Enclosing the natural occupation numbers of triplet tetramethyleneethane

Tetramethyleneethane, C₆H₈, is the planar all-trans zigzag CH₂–C(CH₂)–C(CH₂)–CH₂, numbered 1 to 4 in that order, with C5 on C2 and C6 on C3. Its chain bonds lie in the yz plane at ±30° to +y, with the even atoms towards +z, and all its angles are 120°. Its bonds, and their symmetric copies, are C1–C2 = 1.40, C2–C3 = 1.53, C2–C5 = 1.40 and C–H = 1.09 Å. Ĥ is the Coulomb Hamiltonian of 6 π electrons (38 more are frozen) in 6 orbitals: π₁² π₂² π₃¹ π₄¹ of Hartree–Fock (ROHF) in cc-pVDZ, and the 2 virtual π combinations closest to the STO-3G space. Its rounded integrals define a finite-basis problem, not the continuum one. Energies are in mEh, with totals counted from E(ROHF) = −231.740 Eh. The spin-averaged Fock levels are π₁ −466 (30% each on C2 and C3), π₂ −359 (19% each on C2 and C3), π₃ −117, π₄ −91, π₅ 266 (20% each on C2 and C3) and π₆ 419 (31% each on C2 and C3). Percentages are uncertified weights of orbitals on atoms and, below, of vectors in excitations i → a of the ROHF determinant (only the largest are listed).

ψ is the lowest of 99 ³Bu states (in C₂h), and n₁ ≥ … ≥ n₆ are the eigenvalues of its spin-summed one-electron density matrix. Given sharp floors L under its energy and β under the next level, bound them from the energies E and occupations of trial states φ: Ritz vectors in the Hartree–Fock determinant's Krylov spaces. Bounds are rounded outwards. Widths are taken from the printed bounds; other table entries, intermediate steps and diagnostics use unrounded values.

As an exception, sums of occupations come from their rounded bounds. The margin (±) from Weyl's inequality is rounded up.

The second ³Bu level (55% π₂ → π₃), rounded down, is β = 44. A verified Cholesky factorization of Ĥ − β plus a rank-one term proves that only ψ lies below it (this step needs the whole matrix, and is not timed below). A converged Temple bound gives L ≈ −74.567. By Eckart, the angle between φ and ψ has sin²θ ≤ (E − L)/(β − L). Half of any orbital's occupation is a probability, sin²α, and no measurement separates two states by more than their angle, so α moves by at most θ. By min–max this holds for each n_k.

Krylov 4 lies 0.22411 above L, so θ ≤ arcsin √(0.22411/118.567) ≈ 0.04349. Its n₅ = 0.0980 has α = 0.2232, so ψ's lies between 2 sin²(0.2232 − θ) and 2 sin²(0.2232 + θ), in [0.063, 0.139]. Its n₂ = 1.9088 has α = 1.3557, so ψ's lies between 2 sin²(1.3557 − θ) and 2 sin²(1.3557 + θ), in [1.869, 1.942]. Weyl's inequality with the trace distance gives only n₅ = 0.0980 ± 0.0870. The last column divides by the uncertified true n₅ = 0.102.
φ | dimension | ms to find φ | E − L | θ ≤ | true θ (uncertified) | n₂ of φ | of ψ | n₅ of φ | of ψ | width/n₅
ROHF | 1 | <0.1 | 74.6 | 0.916 | 0.36 | 2 | [0.742, 2] | 0 | [0, 1.258] | 12
Krylov 2 | 2 | 0.4 | 10.2 | 0.299 | 0.12 | 1.9354 | [1.575, 2] | 0.0662 | [0, 0.429] | 4.2
Krylov 4 | 4 | 0.8 | 0.224 | 0.0435 | 0.026 | 1.9088 | [1.869, 1.942] | 0.0980 | [0.063, 0.139] | 0.75
Krylov 6 | 6 | 1 | 0.0250 | 0.0146 | 0.0082 | 1.9056 | [1.892, 1.918] | 0.1011 | [0.088, 0.115] | 0.26
Krylov 8 | 8 | 1 | 0.000646 | 0.00234 | 0.0010 | 1.9044 | [1.9023, 1.9064] | 0.1020 | [0.0999, 0.1041] | 0.041

With Krylov 8's θ ≤ 0.00234:
occupation | φ's natural orbital | in φ | α | in ψ
n₁ | 100% π₁ | 1.9324 | 1.3859 | [1.9307, 1.9341]
n₂ | 100% π₂ | 1.9044 | 1.3504 | [1.9023, 1.9064]
n₃ | 100% π₃ | 1.0037 | 0.7872 | [0.9990, 1.0084]
n₄ | 100% π₄ | 0.9967 | 0.7838 | [0.9920, 1.0015]
n₅ | 100% π₅ | 0.1020 | 0.2278 | [0.0999, 0.1041]
n₆ | 100% π₆ | 0.0607 | 0.1752 | [0.0591, 0.0624]

The weak occupations, from n₅ on, add up to [0.1590, 0.1665], while 6 less the others gives [0.149, 0.176]. Between 0.02 and 1.98, a common rule for choosing active orbitals, lie n₁ to n₆, and provably no others. Lowering L by 0.1 would widen n₅ to [0.077, 0.130], by 1 to [0.036, 0.198] and by 10 to [0, 0.478].

Varying C2–C3, with new orbitals, Krylov 8 gives:
C2–C3 | E − L | β − L | θ ≤ | n₂ of φ | of ψ | n₅ of φ | of ψ
1.30 Å | 0.00146 | 92 | 0.00398 | 1.8832 (π₂) | [1.8794, 1.8869] | 0.1258 (π₅) | [0.1219, 0.1298]
1.53 Å | 0.000646 | 119 | 0.00234 | 1.9044 (π₂) | [1.9023, 1.9064] | 0.1020 (π₅) | [0.0999, 0.1041]
1.70 Å | 0.000366 | 130 | 0.00168 | 1.9099 (π₂) | [1.9084, 1.9113] | 0.0944 (π₅) | [0.0929, 0.0959]
1.80 Å | 0.000254 | 134 | 0.00138 | 1.9116 (π₂) | [1.9104, 1.9127] | 0.0916 (π₅) | [0.0904, 0.0928]

So n₅ falls at each step from 1.30 Å to 1.80 Å.